4-state Potts model on the pyrochlore lattice, with J₁, J₂ and J₃′

The infinite pyrochlore lattice has sites (0,0,0), (1,1,0), (1,0,1), (0,1,1), repeated with periods (2,2,0), (2,0,2) and (0,2,2), with metric R² = x² + y² + z². Each site has one of 4 colours s, and H = Σ J δ(sᵢ, sⱼ), counting each pair once, with couplings labelled by symmetry class.

class | R² | example | pairs per site
1 | 2 | (0,0,0) to (1,1,0) | 3
2 | 6 | (0,0,0) to (2,−1,1) | 6
3′ | 8 | (0,0,0) to (2,2,0), a site at its midpoint | 3

Bound the ground-state energy per site, E₀, for (J₁, J₂, J₃′) = (3, 1, 2), (3, 2, 1), (5, 4, 1), (−12, 1, 1), (−5, 2, −1) and (3, 2, 2).

With spatial averages P = ⟨δ(sᵢ, sⱼ)⟩, the energy per site is E = 3J₁P₁ + 6J₂P₂ + 3J₃′P₃′. An inequality that holds in every state of a small cluster can be averaged over all the cluster's symmetry images. That makes it a linear constraint on these moments in any configuration, periodic or not. Below, a, b, c, … are the values on a cluster's sites, in order, and brackets give the classes of their pairs. Each step adds a constraint that the last optimum violates, and minimizes E again. The steps were picked from a wider search, with the final certificate known.

For (3, 1, 2), E = 9P₁ + 6P₂ + 6P₃′. Term by term, E ≥ 0 at the moments (P₁, P₂, P₃′) = (0, 0, 0).
On the 5-site cluster a (2,1,−1), b (0,0,0), c (2,2,0), d (1,0,1), e (0,1,1) [ac, bd, be, de in class 1; ab, ad, cd, ce in 2; ae, bc in 3′], unit weights give ⟨Σ N²⟩ = 5 + 8P₁ + 8P₂ + 4P₃′ ≥ 4+1+1+1, or L₁ = −1 + 4P₁ + 4P₂ + 2P₃′ ≥ 0. Here N is the total weight of the sites of one colour, and 4 integers with a given sum have the least Σ N² when as equal as possible. It was −1 at the last optimum; now linear programming gives E ≥ 3/2 at (0, 1/4, 0).
On the 5-site cluster a (2,1,−1), b (0,0,0), c (1,1,0), d (2,2,0), e (0,1,1) [ac, ad, bc, be, cd, ce in 1; ab, de in 2; ae, bd in 3′], unit weights give ⟨Σ N²⟩ = 5 + 12P₁ + 4P₂ + 4P₃′ ≥ 4+1+1+1, or L₂ = −1 + 6P₁ + 2P₂ + 2P₃′ ≥ 0. It was −1/2; now E ≥ 15/8 at (1/8, 1/8, 0).
On the octahedron a (2,1,−1), b (1,2,−1), c (0,0,0), d (2,2,0), e (1,0,1), f (0,1,1) [ab, ad, bd, ce, cf, ef in 1; ac, ae, bc, bf, de, df in 2; af, be, cd in 3′], unit weights give ⟨Σ N²⟩ = 6 + 12P₁ + 12P₂ + 6P₃′ ≥ 4+4+1+1, or L₃ = −2 + 6P₁ + 6P₂ + 3P₃′ ≥ 0. It was −1/2; now E ≥ 9/4 at (1/12, 1/4, 0).
On a (2,1,−1), b (0,0,0), c (1,1,0), d (2,2,0), e (1,0,1), f (0,1,1) [ac, ad, bc, be, bf, cd, ce, cf, ef in 1; ab, ae, de, df in 2; af, bd in 3′], unit weights give ⟨Σ N²⟩ = 6 + 18P₁ + 8P₂ + 4P₃′ ≥ 4+4+1+1, or L₄ = −2 + 9P₁ + 4P₂ + 2P₃′ ≥ 0. It was −1/4; now E ≥ 12/5 at (2/15, 1/5, 0).
On a (2,1,−1), b (1,2,−1), c (0,0,0), d (1,1,0), e (2,2,0), f (1,0,1), g (0,1,1) [ab, ad, ae, bd, be, cd, cf, cg, de, df, dg, fg in 1; ac, af, bc, bg, ef, eg in 2; ag, bf, ce in 3′], unit weights give ⟨Σ N²⟩ = 7 + 24P₁ + 12P₂ + 6P₃′ ≥ 4+4+4+1, or L₅ = −1 + 4P₁ + 2P₂ + P₃′ ≥ 0. It was −1/15; now E ≥ 5/2 at (1/6, 1/6, 0).
The certificate is E − 5/2 = (1/2)L₃ + (3/2)L₅ + 3P₃′, in which no term is negative. From above, a search of periodic cells suggests colour 1 at (1,0,1), (0,1,1), (3,2,1), (2,3,1), (0,−1,3), (−1,0,3), (2,1,3), (1,2,3); colour 2 at (2,1,−1), (3,3,0), (2,−1,1), (1,−1,2), (−1,1,2), (0,3,3), (1,1,4), (0,1,5); colour 3 at (1,2,−1), (0,0,0), (−2,2,0), (−1,2,1), (0,−2,2), (−2,0,2), (3,0,3), (1,0,5); otherwise colour 4, with periods (4,4,0), (4,0,4), (0,4,4) (32-site cell). Per cell 16 of 96, 32 of 192 and 0 of 96 pairs are alike, which matches the optimum, so E₀ = 5/2.
Relative to the ordering energy (a uniformly random configuration’s energy minus this one’s), 21/4 − 5/2 = 11/4, the gap went 91%, 36%, 23%, 9.1%, 3.6%, 0, and dropping one constraint reopens it to 9.1% (L₃) or 3.6% (L₅). For general couplings the multipliers are (4J₂ − J₁)/2 on L₃, (3J₁ − 6J₂)/2 on L₅ and 3J₃′ − 3J₂ on P₃′. Varying J₃′ alone, the proof holds for J₃′ ≥ 1.

For (3, 2, 1), E = 9P₁ + 12P₂ + 3P₃′. With L₁ to L₅, E ≥ 5/2 at (1/6, 0, 1/3).
The certificate is E − 5/2 = (1/2)L₃ + (3/2)L₅ + 6P₂. Take colour 1 at (1,3,−2), (0,3,−1), (3,3,0), (0,1,1), (2,3,1), (−1,1,2), (2,1,3), (1,1,4); colour 2 at (0,2,−2), (0,0,0), (−2,2,0), (1,0,1), (3,2,1), (−2,0,2), (−1,0,3), (1,2,3); colour 3 at (1,2,−1), (2,2,0), (−1,2,1), (2,0,2), (0,2,2), (3,0,3), (0,0,4), (1,0,5); otherwise colour 4, with periods (0,4,0), (4,0,4), (4,0,−4) (32-site cell). Per cell 16 of 96, 0 of 192 and 32 of 96 pairs are alike, which matches the optimum, so E₀ = 5/2.
Relative to the ordering energy, 6 − 5/2 = 7/2, dropping one constraint reopens the gap to 7.1% (L₃) or 2.9% (L₅). The simpler choice of colour 1 at (1,1,0); colour 2 at (0,0,0); colour 3 at (1,0,1); otherwise colour 4, with periods (2,2,0), (2,0,2), (0,2,2) (4-site cell) has moments (0, 0, 1), so the certificate's nonzero term is L₃ = 1, and it lies (1/2)·1 = 1/2 above the lower bound.

For (5, 4, 1), E = 15P₁ + 24P₂ + 3P₃′. With L₁ to L₅, E ≥ 3 at (0, 0, 1).
The certificate is E − 3 = 3L₅ + 3P₁ + 18P₂. Take colour 1 at (1,1,0); colour 2 at (0,0,0); colour 3 at (1,0,1); otherwise colour 4, with periods (2,2,0), (2,0,2), (0,2,2) (4-site cell). Per cell 0 of 12, 0 of 24 and 12 of 12 pairs are alike, which matches the optimum, so E₀ = 3.
As P₃′ = 1 + L₅ − 4P₁ − 2P₂, and P₃′ ≤ 1 always, any configuration within ε of E₀ has 1 − (4/3)ε ≤ P₃′ ≤ 1.

For (−12, 1, 1), E = −36P₁ + 6P₂ + 3P₃′. With L₁ to L₅, E ≥ −36 at (1, 0, 0).
On (−1,−1,0), (0,0,0), (1,0,1) [ab, bc in 1; ac in 2], weights 1, −1, 1 give ⟨Σ N²⟩ = 3 − 4P₁ + 2P₂ ≥ 1, or L₆ = 1 − 2P₁ + P₂ ≥ 0. It was −1; now E ≥ −30 at (1, 1, 0).
On (0,0,0), (1,1,0), (2,2,0) [ab, bc in 1; ac in 3′], weights 1, −1, 1 give ⟨Σ N²⟩ = 3 − 4P₁ + 2P₃′ ≥ 1, or L₇ = 1 − 2P₁ + P₃′ ≥ 0. It was −1; now E ≥ −27 at (1, 1, 1).
The certificate is E + 27 = 6L₆ + 3L₇ + 18(1 − P₁). Take colour 1 everywhere. Per cell 12 of 12, 24 of 24 and 12 of 12 pairs are alike, which matches the optimum, so E₀ = −27.
Relative to the ordering energy, −27/4 + 27 = 81/4, the gap went 44%, 15%, 0, and dropping one constraint reopens it to 30% (L₆) or 15% (L₇). For general couplings the multipliers are 6J₂ on L₆, 3J₃′ on L₇ and −3J₁ − 12J₂ − 6J₃′ on (1 − P₁). Varying J₂ alone, the proof holds for 0 ≤ J₂ ≤ 5/2. Above 5/2 the structure is beaten by colour 1 at (0,0,0), (1,1,0), (1,0,1), (0,1,1); colour 2 at (2,2,0), (3,3,0), (3,2,1), (2,3,1); colour 3 at (0,2,2), (1,3,2), (1,2,3), (0,3,3); otherwise colour 4, with periods (4,0,0), (0,4,0), (0,0,4) (16-site cell), with moments (1/2, 0, 0).

For (−5, 2, −1), E = −15P₁ + 12P₂ − 3P₃′. With L₁ to L₇, E ≥ −21/2 at (1/2, 0, 1).
On (0,0,0), (2,2,0), (1,0,1) [ac in 1; bc in 2; ab in 3′], weights −1, 1, 1 give ⟨Σ N²⟩ = 3 − 2P₁ + 2P₂ − 2P₃′ ≥ 1, or L₈ = 1 − P₁ + P₂ − P₃′ ≥ 0. It was −1/2; now E ≥ −9 at (1/2, 0, 1/2).
On a (0,0,0), b (1,1,0), c (2,2,0), d (1,0,1), e (0,1,1), with [ab] for δ(a, b), add these lines, whose means follow the arrows:
  2[de] + [ab] − 2([ad] + [ae] + [bd] + [be]) − 3[bc] → −8P₁
  4([cd] + [ce]) → 8P₂
  −3[ac] → −3P₃′
Over 4⁵ states the least sum is −5, so L₉ = 5 − 8P₁ + 8P₂ − 3P₃′ ≥ 0. It was −1/2; now E ≥ −17/2 at (1/2, 0, 1/3).
On a (2,1,−1), b (0,0,0), c (1,1,0), d (2,2,0), e (1,0,1), f (0,1,1), add:
  −([bc] + [cf]) − 3([ac] + [cd]) − 4[ce] → −12P₁
  4([ae] + [de]) + 2([ab] + [df]) → 12P₂
  −([af] + [bd]) → −2P₃′
Over 4⁶ states the least sum is −6, so L₁₀ = 3 − 6P₁ + 6P₂ − P₃′ ≥ 0. It was −1/3; now E ≥ −42/5 at (3/5, 1/5, 3/5).
On the tetrahedron a (0,0,0), b (2,2,0), c (0,1,1), d (2,0,2) [ac in 1; bc, cd in 2; bd in a further class 3, with R² = 8; ab, ad in 3′], weights −1, 1, 1, 1 give ⟨Σ N²⟩ = 4 − 2P₁ + 4P₂ − 4P₃′ + 2P₃ ≥ 1+1, or 1 − P₁ + 2P₂ − 2P₃′ + P₃ ≥ 0. On a (1,2,−1), b (0,0,0), c (1,1,0), d (3,2,1), e (2,0,2) [ac, bc in 1; ab, cd, ce, de in 2; ad, be in 3′; ae, bd in a further class 5, with R² = 14], weights −1, −1, 1, 1, 1 give ⟨Σ N²⟩ = 5 − 4P₁ + 8P₂ − 4P₃′ − 4P₅ ≥ 1, or 1 − P₁ + 2P₂ − P₃′ − P₅ ≥ 0. On a (0,0,0), b (1,1,0), c (2,2,0), d (2,−1,1), e (1,0,1), f (3,2,1) [ab, ae, bc, be, cf, de in 1; ad, bd, bf, ce in 2; ef in 3; ac in 3′; cd, df in a further class 4, with R² = 10; af in 5], weights 1, 1, −1, 1, −1, 1 give ⟨Σ N²⟩ = 6 − 8P₁ + 8P₂ − 2P₃′ − 2P₃ + 2P₅ ≥ 1+1, or 2 − 4P₁ + 4P₂ − P₃′ − P₃ + P₅ ≥ 0. Adding these three cancels P₃ and P₅ and leaves 4 − 6P₁ + 8P₂ − 4P₃′ ≥ 0, or L₁₁ = 2 − 3P₁ + 4P₂ − 2P₃′ ≥ 0. It was −1/5; now E ≥ −57/7 at (4/7, 1/7, 3/7).
The certificate is E + 57/7 = (30/7)L₆ + (3/7)L₁₀ + (9/7)L₁₁. Take colour 1 at (1,−1,−2), (2,0,−2), (3,1,−2), (0,−1,−1), (2,1,−1), (−1,−1,0), (0,0,0), (1,1,0), (2,2,0), (4,4,0), (−2,−1,1), (0,1,1), (−2,0,2), (−1,1,2), (0,2,2), (2,4,2), (3,5,2), (−2,1,3), (2,5,3), (−2,2,4), (0,4,4); colour 2 at (4,3,−1), (3,4,−1), (5,1,0), (3,3,0), (1,5,0), (5,0,1), (4,1,1), (3,2,1), (2,3,1), (1,4,1), (0,5,1), (3,1,2), (1,3,2), (−1,5,2), (4,−1,3), (3,0,3), (2,1,3), (1,2,3), (0,3,3), (−1,4,3), (3,−1,4), (1,1,4), (−1,3,4), (2,−1,5), (1,0,5), (0,1,5), (−1,2,5); colour 3 at (−1,1,−2), (0,2,−2), (1,3,−2), (1,−2,−1), (−1,0,−1), (−2,1,−1), (1,2,−1), (2,−2,0), (−2,2,0), (−1,−2,1), (3,−2,1), (2,−1,1), (1,0,1), (−1,2,1), (−2,3,1), (0,−2,2), (1,−1,2), (2,0,2), (4,2,2), (5,3,2), (−2,4,2), (1,−2,3), (5,2,3), (2,−2,4), (4,0,4), (2,2,4), (3,2,5), (2,3,5); otherwise colour 4, with periods (6,6,0), (6,0,6), (0,6,6) (108-site cell). Per cell 198 of 324, 172 of 648 and 180 of 324 pairs are alike, and the moments are (11/18, 43/162, 5/9), so −57/7 ≤ E₀ ≤ −413/54. The gap, (30/7)·(7/162) + (3/7)·(10/27) + (9/7)·(19/162) = 187/378, comes from L₆ = 7/162, L₁₀ = 10/27 and L₁₁ = 19/162. The search did not close it.
Relative to the ordering energy, −3/2 + 413/54 = 166/27, the gap went 46%, 22%, 14%, 12%, 8.0%, and dropping one constraint widens it to 22% (L₆), 9.8% (L₁₀) or 12% (L₁₁). The simpler choice of colour 1 at (0,0,0), (1,1,0), (3,3,0), (1,0,1); colour 2 at (1,5,0), (0,1,1), (0,2,2), (1,3,2), (1,2,3), (0,3,3); otherwise colour 3, with periods (2,0,2), (2,4,−2), (−2,4,2) (16-site cell) has moments (5/8, 7/24, 7/12), so the certificate's nonzero terms are L₆ = 1/24, L₁₀ = 5/12 and L₁₁ = 1/8, and it lies (30/7)·(1/24) + (3/7)·(5/12) + (9/7)·(1/8) = 29/56 above the lower bound.

For (3, 2, 2), E = 9P₁ + 12P₂ + 6P₃′. With L₁ to L₁₁, E ≥ 3 at (1/3, 0, 0).
On a (2,1,−1), b (1,2,−1), c (0,0,0), d (1,1,0), e (2,2,0), f (2,−1,1), g (1,0,1), k (0,1,1), l (1,−1,2), m (2,0,2), add:
  4[ck] + 2([ab] + [ae] + [be] + [fl] + [fm] + [lm]) − ([ad] + [bd] + [de] + [fg] + [gl] + [gm]) → 10P₁
  3([ac] + [bc] + [bk] + [cf] + [cl] + [ek] + [kl] + [km]) + 2([ag] + [df] + [dm] + [eg]) → 32P₂
  3([ak] + [ce] + [cm] + [fk]) + 2([bg] + [dl]) → 16P₃′
Over 4¹⁰ states the least sum is 4, so L₁₂ = −2 + 5P₁ + 16P₂ + 8P₃′ ≥ 0. It was −1/3; now E ≥ 34/11 at (10/33, 0, 2/33).
The certificate is E − 34/11 = (14/11)L₃ + (3/11)L₁₂. Take colour 1 at (2,0,−2), (3,1,−2), (0,2,−2), (1,3,−2), (0,0,0), (−2,2,0), (3,3,0), (1,5,0), (0,1,1), (−1,2,1), (2,3,1), (1,4,1), (1,−2,3), (0,−1,3), (3,0,3), (2,1,3); colour 2 at (1,1,−4), (0,1,−3), (1,−2,−1), (0,−1,−1), (3,0,−1), (2,1,−1), (2,0,2), (3,1,2), (0,2,2), (1,3,2), (0,0,4), (−2,2,4), (3,3,4), (2,−1,5), (1,0,5), (3,2,5); colour 3 at (0,0,−4), (1,0,−3), (−1,0,−1), (−2,1,−1), (1,2,−1), (0,3,−1), (0,−2,2), (1,−1,2), (−2,0,2), (−1,1,2), (1,1,4), (2,2,4), (−1,3,4), (0,1,5), (−1,2,5), (2,3,5); otherwise colour 4, with periods (4,4,0), (4,−4,0), (4,0,8) (64-site cell). Per cell 48 of 192, 32 of 384 and 0 of 192 pairs are alike, and the moments are (1/4, 1/12, 0), so 34/11 ≤ E₀ ≤ 13/4. The gap, (3/11)·(7/12) = 7/44, comes from L₁₂ = 7/12. The search did not close it.
Relative to the ordering energy, 27/4 − 13/4 = 7/2, the gap went 7.1%, 4.5%, and dropping one constraint widens it to 17% (L₃) or 7.1% (L₁₂). The simpler choice of colour 1 at (1,0,1), (0,1,1), (3,2,1), (2,3,1), (0,−1,3), (−1,0,3), (2,1,3), (1,2,3); colour 2 at (2,1,−1), (3,3,0), (2,−1,1), (1,−1,2), (−1,1,2), (0,3,3), (1,1,4), (0,1,5); colour 3 at (1,2,−1), (0,0,0), (−2,2,0), (−1,2,1), (0,−2,2), (−2,0,2), (3,0,3), (1,0,5); otherwise colour 4, with periods (4,4,0), (4,0,4), (0,4,4) (32-site cell) has moments (1/6, 1/6, 0), so the certificate's nonzero term is L₁₂ = 3/2, and it lies (3/11)·(3/2) = 9/22 above the lower bound.

The searches whose results were kept took 4 s.